Certified correlations of the spin-(1, ½) Ising chain with single-ion anisotropy and a field along z

Each cell n ∈ ℤ has spins aₙ and bₙ of lengths 1 and ½ (ħ = 1), and

H = Σₙ [−aˣₙbˣₙ − bˣₙaˣₙ₊₁ + 2 (aᶻₙ)² − 0.25 (aᶻₙ + bᶻₙ)].

Bound the mean of O = aᶻₙ, averaged over n, in every ground state, and then other correlations.

Bounds, including those on probabilities, are rounded outwards (lower ones down, upper ones up). Widths and probabilities come from the printed bounds.

The spectrum of O runs from −1 to 1. A matrix-product state of bond dimension χ = 16 has energy at most U = −0.4332 per cell. A ground state of H is a trial state for H + tΣₙO, so if that operator's energy is at least L(t), then t⟨O⟩ ≥ L(t) − U.

For t = 0.25, that operator is the sum of the translates of

K = −0.55 aˣ₂bˣ₂ − 0.45 aˣ₃bˣ₃ − 0.45 bˣ₁aˣ₂ − 0.55 bˣ₂aˣ₃ + (aᶻ₂)² + (aᶻ₃)² − 0.05 bᶻ₁ − 0.15 bᶻ₂ − 0.05 bᶻ₃.

The sectors of K begin at −0.4333 for even parity under Π(−1)^(s − m) and −0.428 for odd. So ⟨O⟩ ≥ (−0.434 + 0.4332)/0.25 ≥ −0.004.

For t = −0.25, take

K = −0.55 aˣ₂bˣ₂ − 0.45 aˣ₃bˣ₃ − 0.45 bˣ₁aˣ₂ − 0.55 bˣ₂aˣ₃ + (aᶻ₂)² + (aᶻ₃)² − 0.25 aᶻ₂ − 0.25 aᶻ₃ − 0.05 bᶻ₁ − 0.15 bᶻ₂ − 0.05 bᶻ₃.

The sectors of K begin at −0.448 for even parity and −0.443 for odd. So ⟨O⟩ ≤ (−0.448 + 0.4332)/(−0.25) ≤ 0.060.

Averaged over translations, any state's density matrix on the consecutive sites a₁, b₁, a₂, b₂, a₃, b₃ (written a₁…b₃) has equal marginals on its first and last four spins. Minimizing the energy over all such matrices, at round values of t picked with hindsight from the optimization below, gives:

t | L(t) | ⟨O⟩
−0.5 | −0.467 | ≤ 0.068
−0.2 | −0.4440 | ≤ 0.054
−0.1 | −0.4394 | ≤ 0.062
0.1 | −0.4337 | ≥ −0.005
0.2 | −0.4325 | ≥ 0.003
0.5 | −0.436 | ≥ −0.006

With t optimized for each side, and shown rounded, the interval closes as follows. Each row rests on separate certificates, which are not printed. Widths are fractions of the operator's spectral range.

best cluster tried of each length, by L(0) | L(0) | best t (lower, upper) | ⟨O⟩ | width | time
b₁a₂b₂ | −0.448 | 0.51, −0.464 | −0.030 to 0.088 | 5.9% | 0.05 s
a₁…b₂ | −0.444 | 0.44, −0.403 | −0.021 to 0.078 | 5.0% | 0.08 s
b₁…b₃ | −0.4368 | 0.25, −0.237 | −0.001 to 0.058 | 3.0% | 0.1 s
a₁…b₃ | −0.4359 | 0.21, −0.207 | 0.003 to 0.054 | 2.6% | 1 s

Without any U, a₁…b₃ allows −1 to 1; with U = −0.4289 (χ = 1), −0.012 to 0.070.

The same method bounds other means. The last two columns, from the density matrix that gives L(0) and from the trial state, are uncertified.

operator | spectral range | proved on a₁…b₃ | width | at L(0) | trial state
aˣₙbˣₙ | 1 | 0.307 to 0.361 | 5.4% | 0.336 | 0.341
(aᶻₙ)² | 1 | 0.118 to 0.164 | 4.6% | 0.140 | 0.143
aᶻₙ | 2 | 0.003 to 0.054 | 2.6% | 0.028 | 0.029
bᶻₙ | 1 | 0.091 to 0.214 | 12% | 0.152 | 0.123
aᶻₙbᶻₙ | 1 | −0.011 to 0.013 | 2.4% | 0.001 | 0.002
aʸₙbʸₙ | 1 | −0.024 to 0.033 | 5.7% | 0.004 | 0.002
aˣₙaˣₙ₊₁ | 2 | 0.397 to 0.540 | 7.2% | 0.470 | 0.480
aᶻₙaᶻₙ₊₁ | 2 | −0.007 to 0.009 | 0.80% | 0.001 | 0.001
aʸₙaʸₙ₊₁ | 2 | −0.042 to 0.042 | 4.2% | −0.0001 | −0.00002

These averages over n have consequences. The spin aₙ has z component 0 with mean probability 83.6 to 88.2%. The signs of ⟨aᶻₙbᶻₙ⟩, ⟨aʸₙbʸₙ⟩, ⟨aᶻₙaᶻₙ₊₁⟩ and ⟨aʸₙaʸₙ₊₁⟩ stay open.